Gap at charge neutrality of a Dirac cone in a square superlattice with plane group p4

In the infinite plane, H = σ·p + U + mσz with p = −i∇ and

U = 0.05 C₃
m = 0.1 + 0.2 C₁ + 0.3 C₂
C₁ = cos x + cos y
C₂ = cos x cos y
C₃ = cos(2x − y) + cos(x + 2y)

The coordinates are the phases of the reciprocal basis vectors b₁ and b₂, the second anticlockwise of the first, and energies are in units of ħ|b₁| times the cone's velocity. Reciprocal vectors G = (h, j) have integer entries, and |G|² = h² + j². Number the bands in order as …, −1, 1, …, continuing from the bare cones. Bound Δ = min E₁(k) − max E₋₁(k).

Bounds, including those on ‖W‖ and |k| below, are rounded outwards (lower ones down, upper ones up). Percentages and bounds on Δ come from the printed numbers.

Subdivision and term-by-term estimates bound the two entries of W = U + mσz: −0.21 ≤ 0.1 + 0.2 C₁ + 0.3 C₂ + 0.05 C₃ ≤ 0.9 and −0.71 ≤ −0.1 − 0.2 C₁ − 0.3 C₂ + 0.05 C₃ ≤ 0.22. So ‖W‖ ≤ 0.9.

H has no lowest level, so a truncated matrix A gives no bound by itself. In the window |E| < 0.68, and for |k| ≤ 0.708, an omitted wave keeps a margin d = |G| − 0.708 − 0.9 − 0.68. If every d is positive, the omitted block of H − E has an inverse between ±1/d, even while W is being switched on. So by the Schur complement, with N states kept, bands −1 and 1 lie between levels N/2 and N/2 + 1 of A − R and the same levels of A + R, where R = Σ W|p⟩⟨p|W/d over the omitted states. A bound counts only if it falls inside the window. Where a coarse search puts the edges:

states | least d | E₋₁ at Γ, in A | certified | E₁ at Γ, in A | certified
18 | (√4 − 0.708) − 1.58 ≈ −0.29 | −0.0861 | no bound | 0.0850 | no bound
42 | (√8 − 0.708) − 1.58 ≈ 0.54 | −0.08741 | [−0.08759, −0.08723] | 0.08472 | [0.08451, 0.08493]
90 | (√16 − 0.708) − 1.58 ≈ 1.71 | −0.08742 | [−0.08743, −0.08742] | 0.08473 | [0.08472, 0.08474]

In A, E₋₁ is too high with 18 or 42 states, and E₁ is too high with 18 states. The lattice's symmetries, with the spin turned to match, leave 1/4 of the zone, a triangle with corners Γ = (0, 0), M = (1/2, 1/2) and M′ = (1/2, −1/2).

k | bare cones | E₋₁ | E₁
Γ | 0, 0 | [−0.088, −0.087] | [0.084, 0.085]
(1/2, 0) | −0.50, 0.50 | [−0.420, −0.419] | [0.414, 0.416]
M | −0.71, 0.71 | [−0.584, −0.583] | [0.575, 0.576]

A is affine in k. On a triangle, the top Ritz value of A + R in the centre's states up to band −1 is convex, and so greatest at a corner. Six triangles give E₋₁ ≤ −0.037:

corners | top Ritz value there
Γ, (1/4, 0), (1/4, −1/4) | −0.037, −0.228, −0.323
Γ, (1/4, 1/4), (1/4, 0) | −0.037, −0.323, −0.228
(1/4, −1/4), (1/2, 0), M′ | −0.336, −0.357, −0.554
(1/4, 0), (1/4, 1/4), (1/2, 0) | −0.244, −0.300, −0.407
(1/4, 0), (1/2, 0), (1/4, −1/4) | −0.244, −0.407, −0.300
(1/4, 1/4), M, (1/2, 0) | −0.336, −0.554, −0.357

For E₁, add to A − R a large multiple of the projector on the centre's states up to band −1. By its rank, the least eigenvalue is still at most the level that bounds E₁. That is concave, and so least at a corner. Six triangles give E₁ ≥ 0.035:

corners | least eigenvalue there
Γ, (1/4, 0), (1/4, −1/4) | 0.035, 0.225, 0.319
Γ, (1/4, 1/4), (1/4, 0) | 0.035, 0.319, 0.225
(1/4, −1/4), (1/2, 0), M′ | 0.332, 0.352, 0.545
(1/4, 0), (1/4, 1/4), (1/2, 0) | 0.241, 0.296, 0.402
(1/4, 0), (1/2, 0), (1/4, −1/4) | 0.241, 0.402, 0.296
(1/4, 1/4), M, (1/2, 0) | 0.332, 0.545, 0.352

Conversely, E₋₁ ≥ −0.0874216 at Γ and E₁ ≤ 0.0847301 there too, so Δ ≤ 0.1721517. The slack is the distance to that, as a share of its size. Now bisect the worst cell repeatedly, each half keeping its parent's bound if that is better.

triangles | max E₋₁ ≤ | min E₁ ≥ | Δ ≥ | slack | time
6 + 6 | −0.037 | 0.035 | 0.072 | 58% | 0.2 s
24 + 24 | −0.08705 | 0.08436 | 0.17141 | 0.43% | 0.8 s
100 + 100 | −0.0874207 | 0.0847294 | 0.1721501 | 0.00093% | 3.4 s

So 0.1721501 ≤ Δ ≤ 0.1721517. Discarding the cells whose bounds rule them out puts the maximum within 0.0007 of Γ and the minimum within 0.0007 of Γ, up to symmetry.